Branching on symmetry in a 2-RDM bound: 5 electrons in 6 orbitals of the radical cation of nitrosyl fluoride with its O–N bond stretched to 1.25 Å

FNO⁺, the radical cation of nitrosyl fluoride (SMILES O=NF), with its O–N bond stretched from 1.11 to 1.25 Å. It lies in the xy plane. We keep 5 electrons in 6 localized ROHF/cc-pVDZ orbitals of the doublet, and freeze the other 18. Filled in the mean field: 1 = σ(O–N), 2 = πz(O–N). Half filled: 3 = π*(O–N). Empty: 4 = πz*(O–N), 5 = σ*(O–N), 6 = outer pz(O). Outer orbitals lie beyond the valence shells.

H = Σ h_pq E_pq + ½ Σ (pq|rs)(E_pq E_rs − δ_qr E_ps), where E_pq = a_p†a_q + b_p†b_q, and a and b annihilate up and down electrons. Our bounds are for this finite model, defined by these rounded integrals, with h_pq = h_qp, (pq|rs) = (qp|rs) = (rs|pq) and all others zero. Repulsion integrals under 8 were replaced by their mean field. All energies are in millihartree.
h11 = −4431, h22 = −3563, h33 = −3477, h44 = −2804, h55 = −3008, h66 = −1839, h13 = −14, h15 = −331, h24 = −272, h26 = 549, h35 = −83, h46 = 287
(11|11) = 905, (11|22) = 656, (11|33) = 633, (11|44) = 586, (11|55) = 788, (11|66) = 531, (22|22) = 666, (22|33) = 627, (22|44) = 513, (22|55) = 621, (22|66) = 574, (33|33) = 727, (33|44) = 475, (33|55) = 617, (33|66) = 553, (44|44) = 617, (44|55) = 591, (44|66) = 416, (55|55) = 754, (55|66) = 515, (66|66) = 545
(12|12) = 63, (13|13) = 39, (14|14) = 25, (15|15) = 204, (16|16) = 15, (23|23) = 29, (24|24) = 143, (25|25) = 33, (26|26) = 110, (34|34) = 17, (35|35) = 39, (36|36) = 14, (45|45) = 38, (46|46) = 50, (56|56) = 21
(11|13) = 15, (11|15) = 29, (11|24) = 22, (11|26) = −139, (11|35) = 9, (11|46) = −57, (22|15) = 99, (22|24) = 111, (22|26) = −144, (22|35) = 25, (22|46) = −83, (33|15) = 136, (33|24) = 122, (33|26) = −150, (33|35) = 34, (33|46) = −86, (44|13) = 17, (44|15) = −69, (44|24) = −69, (44|26) = −85, (55|13) = 21, (55|15) = 15, (55|24) = 16, (55|26) = −142, (55|35) = 11, (55|46) = −49, (66|15) = 109, (66|24) = 119, (66|26) = −106, (66|35) = 25, (66|46) = −73
(12|16) = −17, (12|25) = 17, (12|45) = 39, (12|56) = −24, (13|15) = −15, (13|24) = −13, (13|35) = 27, (14|25) = 24, (14|45) = −17, (14|56) = −10, (15|24) = 132, (15|26) = −66, (15|35) = 26, (15|46) = −69, (16|25) = −15, (16|45) = −11, (16|56) = 14, (23|34) = 12, (23|36) = −11, (24|26) = −59, (24|35) = 22, (24|46) = −66, (25|56) = −20, (26|35) = −13, (26|46) = 58, (35|46) = −13, (45|56) = −10

We want a narrow window on the energy E of the lowest doublet. Does symmetry help more than further positivity conditions? The variational 2-RDM (two-electron reduced density matrix) lower bound, or bootstrap, is a semidefinite program. Its unknowns are the one- and two-body moments (expectation values), and it minimizes ⟨H⟩ under conditions that the true state meets. The moments that it finds, the minimizer, need not be those of any state. They can be taken real, and averaged over spin rotations and the changes of orbitals' signs that leave H unchanged. For an open shell, averaging over rotations makes the program smaller but the bound weaker. We start with the sum rules ⟨N⟩ = 5, ⟨E_pq N⟩ = 5⟨E_pq⟩ and ⟨S²⟩ = ¾, and with ⟨O†O⟩ ≥ 0 for every O that removes two electrons (the P condition), adds two (Q) or moves one (G). Our plan from the start is to branch on a symmetry. In the first step we compare that with some cheap conditions, and then we set a target for the gap. At each later step we try further conditions, going on to larger ones, up to a limit, if none gains much. We shortlist them by their results, and from that list keep the cheapest that meets the target, or else the cheapest that gains at least three quarters as much as the best.

For orbital 1, say, α1 = a1†a1, β1 = b1†b1, α1′ = 1 − α1, n1 = E11, m1 = 2 − n1, S1 is its spin, and z1, s1 and d1 project on zero, single and double occupation. A configuration lists the number of electrons in each orbital. The upper bound comes from a trial state, here the lowest doublet eigenvector, at −13023.846. Its main configurations, with their weights rounded down, are 221000 93.6%, 201200 2.3%, 211100 1.4%, 111110 1.2%, 021020 0.44%, 201101 0.23%. Numbers are computed in floating point unless they are called proved. Proved bounds are rounded outwards. Unproved energies and gains can be off by 1 in their last digit, as we round them so that they add up. Working uses the printed numbers, an expectation value given without working uses the unrounded moments, and a 0 may be a small number rounded.

Step 1. P, Q and G give −13032.247, which leaves a gap of 8.401. We show a few of the moments, rounded, in units of 10⁻⁴. We mostly pick ones that differ a lot from the trial state's, or that a test below depends on.
moment | meaning | trial state | minimizer
d5 | σ*(O–N) doubly occupied | 53 | 90
m2 | holes in πz(O–N) | 856 | 1024
S2·S3 | spin correlation of πz(O–N) and π*(O–N) | 39 | 150
S3·S4 | spin correlation of π*(O–N) and πz*(O–N) | −98 | −197
S4·S5 | spin correlation of πz*(O–N) and σ*(O–N) | −45 | −75
E42 | an electron from πz(O–N) to πz*(O–N) | −1116 | −1182
E51 | an electron from σ(O–N) to σ*(O–N) | 318 | 329
Against the trial state, the minimizer changes the terms of H that move no electrons by +13.05. Among the others, it saves most on moving an electron from σ(O–N) to σ*(O–N) (−4.88), then an electron from πz(O–N) to πz*(O–N) (−3.93), then two electrons from σ(O–N) and πz(O–N) to πz*(O–N) and σ*(O–N) (−2.78).

To find the numbered tests, we scan thousands of simple inequalities at the minimizer, and pick a few that it breaks, favouring short ones with a large estimated gain.

(1) The spin of σ*(O–N) can't pair fully with σ(O–N) and πz*(O–N) at once. They have spin j ≤ 1, and its product with a spin ½ is at least −(j + 1)/2. So S5·(S1 + S4) ≥ −s5.
⟨s5 + S1·S5 + S4·S5⟩ = 122 + (−80) + (−75) = −33, which is impossible. The trial state gives 28.7. Mixing in 33/61.7 ≈ 53% of the trial state would repair it, so alone it can close at most that much of the gap.

Erdahl's T1 condition is ⟨O†O + OO†⟩ ≥ 0 for any sum O of products of three annihilators. The three-body terms cancel. T2 is like T1, but for products of a creator followed by two annihilators. T2′ extends T2 by letting each of its two squares add its own single annihilators, on any of the same orbitals, to O. Braces limit O to some orbitals. Three sets in braces give the orbitals for each of O's three factors. Doublet or quartet limits O to that spin. We can ask that a few orbitals have a positive reduced density matrix, with only the electron numbers and spins that the other orbitals can complete. Its higher moments are new unknowns, shared with any other condition on those orbitals.
A condition's cost is its number of Lagrange multipliers: one for an equation or inequality, and r(r + 1)/2 for each spin block with r rows, which makes 2034 for P, Q and G. Its least eigenvalue is that of its matrix at the current minimizer, in the moments' units, with a row for each distinct product of operators. Its gain is the rise in the bound when we add it and solve again. A density matrix has a row for each allowed state. Higher moments are chosen to make the least eigenvalue as large as possible, even where kept conditions share them.
To search for good orbitals for a type of condition, we estimate the gains of many choices, solve with up to three of the most promising, and list the best. Other candidates may just take the orbitals of a numbered test. In all we solve with 14 conditions, and list 6.
condition | cost | least eigenvalue | gain
(1) alone | 1 | – | 0.155
T1 on {1,3,5} | 37 | −72 | 0.961
quartet T2 on {1,2,5} | 45 | −27 | 0.379
(1) for every choice of orbitals | 60 | – | 0.329
density matrix of {1,3,5} | 104 | −7.3 | 1.364
T2′ on {1,5}†{3,5}{1,3,5} | 274 | −90 | 1.108

Now consider symmetry. Every term of H changes the number of electrons in {1,3,5} by an even amount, so an eigenstate can be taken to have a definite parity there, which is that of the number of singly occupied orbitals.
{1,3,5} is odd in the trial state, which requires four inequalities. The minimizer does worst on 1 − s1 − s3 + s5 ≥ 0, with ⟨1 − s1 − s3 + s5⟩ = 10000 − 155 − 9982 + 122 = −15, which shows that it mixes in the other parity.

We can add the density matrix of such a set with both parities, or branch: solve once with only its even states and once with only its odd ones, and take the lower of the two bounds.
orbitals | both parities | even | odd | gain
{1,3,5} | −13030.883 | −12879.768 | −13030.807 | 1.440
As planned, we branch on {1,3,5}, which gains more than the best of the conditions above, though we put a low cap on their cost. The density matrix with both parities already gives 1.364 of that gain. Adding all of T1 instead would gain 5.725 at a cost of 2695. The even branch is already above the trial state, so only the odd one needs more work, and its gap is 6.961. We set a target of 1. From now on, a density matrix keeps only the states that can occur in that branch.

Step 2.
moment | meaning | trial state | minimizer
z2 | πz(O–N) empty | 282 | 339
m1n5 | holes in σ(O–N) times electrons in σ*(O–N) | 345 | 414
S1·S2 | spin correlation of σ(O–N) and πz(O–N) | −48 | −98
S2·S3 | spin correlation of πz(O–N) and π*(O–N) | 39 | 148
E42 | an electron from πz(O–N) to πz*(O–N) | −1116 | −1191

The negative eigenvalues of the whole T1 matrix, over spin orbitals, add up to −903 in those units, with most weight on products of the orbitals 234 (29%), 235 (10%), 125 (8%) and 145 (6%). Those of T2 add up to −4089, led by 2†23 (8%), 3†24 (6%), 2†24 (5%) and 4†34 (4%).

(2) X = α1′ + α2′ − α5 takes integer values, so X(X − 1) ≥ 0.
⟨½X(X − 1)⟩ = ⟨α5 + α1′α2′ − α1′α5 − α2′α5⟩ = 145 + 24 − 131 − 46 = −8, which is impossible. The trial state gives 6.7. So alone it can close at most 8/14.7 ≈ 54% of the gap.

(3) The spin of π*(O–N) can couple to πz(O–N) only while that holds one electron, and S2·S3 is −¾ in a singlet and ¼ in a triplet. So S2·S3 ≤ ¼ s2.
⟨¼ s2 − S2·S3⟩ = ¼(324) − 148 = −67, which is impossible. The trial state gives 34. So alone it can close at most 67/101 ≈ 66% of the gap.

We solve with 13 conditions, and list 9.
condition | cost | least eigenvalue | gain
(2) alone | 1 | – | 0.129
(3) alone | 1 | – | 0.150
density matrix of {2,3} | 15 | −33 | 0.151
T1 on {3}{2,4}{2,6} | 34 | −108 | 1.065
density matrix of {2,3,4} | 99 | −14 | 1.371
density matrix of {1,2,5} | 101 | −1.7 | 1.368
quartet T2 on {1,2,3,4,5,6}†{1,5}{4,5} | 171 | −23 | 0.888
T2 on {3}†{1,2,4}{1,2,5,6} | 255 | −115 | 1.639
T2′ on {1,5}†{3,5}{1,3,5} | 274 | 0.57 | 0.000
We keep the density matrix of {2,3,4}, and the gap falls to 5.590.

Step 3.
moment | meaning | trial state | minimizer
z1 | σ(O–N) empty | 50 | 66
S1·S2 | spin correlation of σ(O–N) and πz(O–N) | −48 | −95
S4·S5 | spin correlation of πz*(O–N) and σ*(O–N) | −45 | −80
E51² | a pair from σ(O–N) to σ*(O–N) | −1361 | −1465
E41E52 | electrons from σ(O–N) to πz*(O–N) and from πz(O–N) to σ*(O–N) | 287 | −20

The negative eigenvalues of T1 add up to −539, led by 125 (17%), 234 (11%), 145 (10%) and 135 (8%). Those of T2 add up to −2520, led by 4†15 (7%), 2†15 (7%), 5†25 (4%) and 1†12 (4%).

(4) W = 3 S1·S2 + 2 S1·S5 vanishes unless σ(O–N) has an unpaired electron. If only orbital 2 has one too, W ≥ −9/4, and if only 5 has, W ≥ −3/2. If both have, W is 5/4 in the quartet and −5/4 ± ½√7 in the doublets. So, rounding down, W ≥ −(21/8) s1.
⟨(21/8) s1 + 3 S1·S2 + 2 S1·S5⟩ = (21/8)(144) + 3(−95) + 2(−83) = −73, which is impossible. The trial state gives 92.

We solve with 8 conditions, and list 5.
condition | cost | least eigenvalue | gain
density matrix of {1,2,5} | 101 | −1.5 | 1.570
T1 on {1}{4,5}{1,2,3,4,5} | 120 | −15 | 0.911
quartet T2 on {1,2,3,4,5,6}†{1,5}{2,5} | 171 | −22 | 1.048
T2′ on {2,4,6}†{1}{1,5} | 196 | −10 | 0.207
T2 on {3}†{1,2,4}{1,2,5,6} | 255 | −20 | 0.366
We keep the density matrix of {1,2,5}, and the gap falls to 4.020.

Step 4.
moment | meaning | trial state | minimizer
m2 | holes in πz(O–N) | 856 | 929
n4 | electrons in πz*(O–N) | 791 | 857
S2·S3 | spin correlation of πz(O–N) and π*(O–N) | 39 | 56
E42 | an electron from πz(O–N) to πz*(O–N) | −1116 | −1137
E51² | a pair from σ(O–N) to σ*(O–N) | −1361 | −1469
Against the trial state, the minimizer changes the terms of H that move no electrons by +7.33. Among the others, it saves most on moving a pair from σ(O–N) to σ*(O–N) (−2.20), then an electron from πz(O–N) to πz*(O–N) (−1.73), then a pair from πz(O–N) to πz*(O–N) (−1.72).

The negative eigenvalues of T1 add up to −337, led by 234 (13%), 125 (11%), 135 (10%) and 124 (10%). Those of T2 add up to −1460, led by 3†24 (4%), 5†25 (4%), 4†24 (4%) and 4†15 (3%).

We solve with 25 conditions, and list 12. From a long list like this one we also drop some at random, but never the best of all.
condition | cost | least eigenvalue | gain
density matrix of {1,4} | 15 | 0.86 | 0.000
quartet T2 on {1,2,3,4,5,6}†{1,5}{2,5} | 171 | −4.1 | 0.020
quartet T2 on {2,4,6}†{1,5,6}{2,5,6} | 171 | −3.5 | 0.117
T1 on {2,3,4,6} | 220 | −19 | 0.212
density matrix of {1,2,3,5} | 232 | −1.5 | 0.964
density matrices of {2,3,6}, {2,4,6} and {3,4,6} | 253 | −2.6 | 0.346
T2′ on {2,4,6}†{6}{1,5} | 274 | −2.6 | 0.096
T1 on {1,3}{3,5}{2,4,6} | 276 | −16 | 0.211
quartet T2 on {1,2,4,6}†{1,4,5,6}{2,4,5,6} | 820 | −7.1 | 0.346
T1 on {1,2,4,5,6} | 875 | −20 | 0.467
all of T1 | 2695 | −32 | 1.430
quartet T2 on {2,3,4,5,6}†{1,3,4,5,6}{2,3,4,5,6} | 2850 | −17 | 0.763
The last addition has cut the gain of quartet T2 on {1,2,3,4,5,6}†{1,5}{2,5} from 1.048 to 0.020. We keep all of T1, and the gap falls to 2.590.

Step 5.
moment | meaning | trial state | minimizer
m2 | holes in πz(O–N) | 856 | 910
n4 | electrons in πz*(O–N) | 791 | 840
S1·S2 | spin correlation of σ(O–N) and πz(O–N) | −48 | −61
E51 | an electron from σ(O–N) to σ*(O–N) | 318 | 327
E51E42 | electrons from σ(O–N) to σ*(O–N) and from πz(O–N) to πz*(O–N) | −1972 | −2030

The negative eigenvalues of T2 add up to −320, led by 1†15 (7%), 5†15 (7%), 6†56 (6%) and 6†16 (6%).

A triangle inequality says that the probabilities of an occupation pattern on three spin orbitals and of its opposite have a nonnegative sum.
We solve with 7 conditions, and list 5.
condition | cost | least eigenvalue | gain
density matrix of {1,2,3,5} | 232 | −0.84 | 0.651
all triangle inequalities | 440 | 2.6 | 0.000
quartet T2 on {1,2,4,5,6}†{1,3,4,5,6}{2,3,4,5,6} | 2850 | −6.5 | 0.673
T2′ on {1,2,4,5,6}†{5,6}{1,2,4,5} | 4285 | −3.6 | 0.189
T2′ on {1,2,3,4,5,6}†{1,3,5}{1,3,4,5,6} | 11076 | −17 | 0.876
We keep quartet T2 on {1,2,4,5,6}†{1,3,4,5,6}{2,3,4,5,6}, and the gap falls to 1.917.

Step 6.
moment | meaning | trial state | minimizer
m2 | holes in πz(O–N) | 856 | 884
n4 | electrons in πz*(O–N) | 791 | 816
n5 | electrons in σ*(O–N) | 262 | 278
E51² | a pair from σ(O–N) to σ*(O–N) | −1361 | −1425
E51E42 | electrons from σ(O–N) to σ*(O–N) and from πz(O–N) to πz*(O–N) | −1972 | −2026

The negative eigenvalues of T2 add up to −132, led by 3†15 (7%), 1†15 (6%), 2†14 (6%) and 4†25 (6%).

We solve with 6 conditions, and list 5.
condition | cost | least eigenvalue | gain
density matrix of {1,2,3,5} | 232 | −0.48 | 0.387
quartet T2 | 4095 | −3.1 | 0.226
T2′ on {1,2,3,4,5,6}†{1,5}{1,2,3,4,5,6} | 10263 | −9.2 | 0.382
T2′ on {1,2,3,4,5,6}†{1,3,5}{1,3,4,5,6} | 11076 | −12 | 0.392
all of T2′ | 30201 | −17 | 1.580
We keep all of T2′, and the gap falls to 0.337.

That meets the target. Without branching, the same additions and the density matrix of {1,3,5} with both parities would leave 0.341. For comparison, the odd branch would leave 2.633 with all of T1 at a cost of 2695, or 0.341 with all of T2′ at a cost of 30201.

For the member of the multiplet with Sz = S, which S₊ annihilates, instead of the average over rotations, P, Q and G alone would cost 5772 and leave an energy gap of 3.227.

For the conditions that we kept, the Lagrange multipliers write H as a constant plus terms with nonnegative expectation values (a sum-of-squares certificate, too long to print). Rounding them and the trial state, checking in exact arithmetic and rounding the result outwards proves that the even branch is at least −12879.769, and that −13024.184 ≤ E ≤ −13023.846.
Evaluating the certificate in the trial state shows where the remaining gap is, rounded so as to add up: 0.008 in P, 0.014 in G, 0.002 in the density matrix of {1,3,5}, 0.004 in the density matrix of {1,2,5} and 0.309 in all of T2′. The other conditions have under 0.001 each.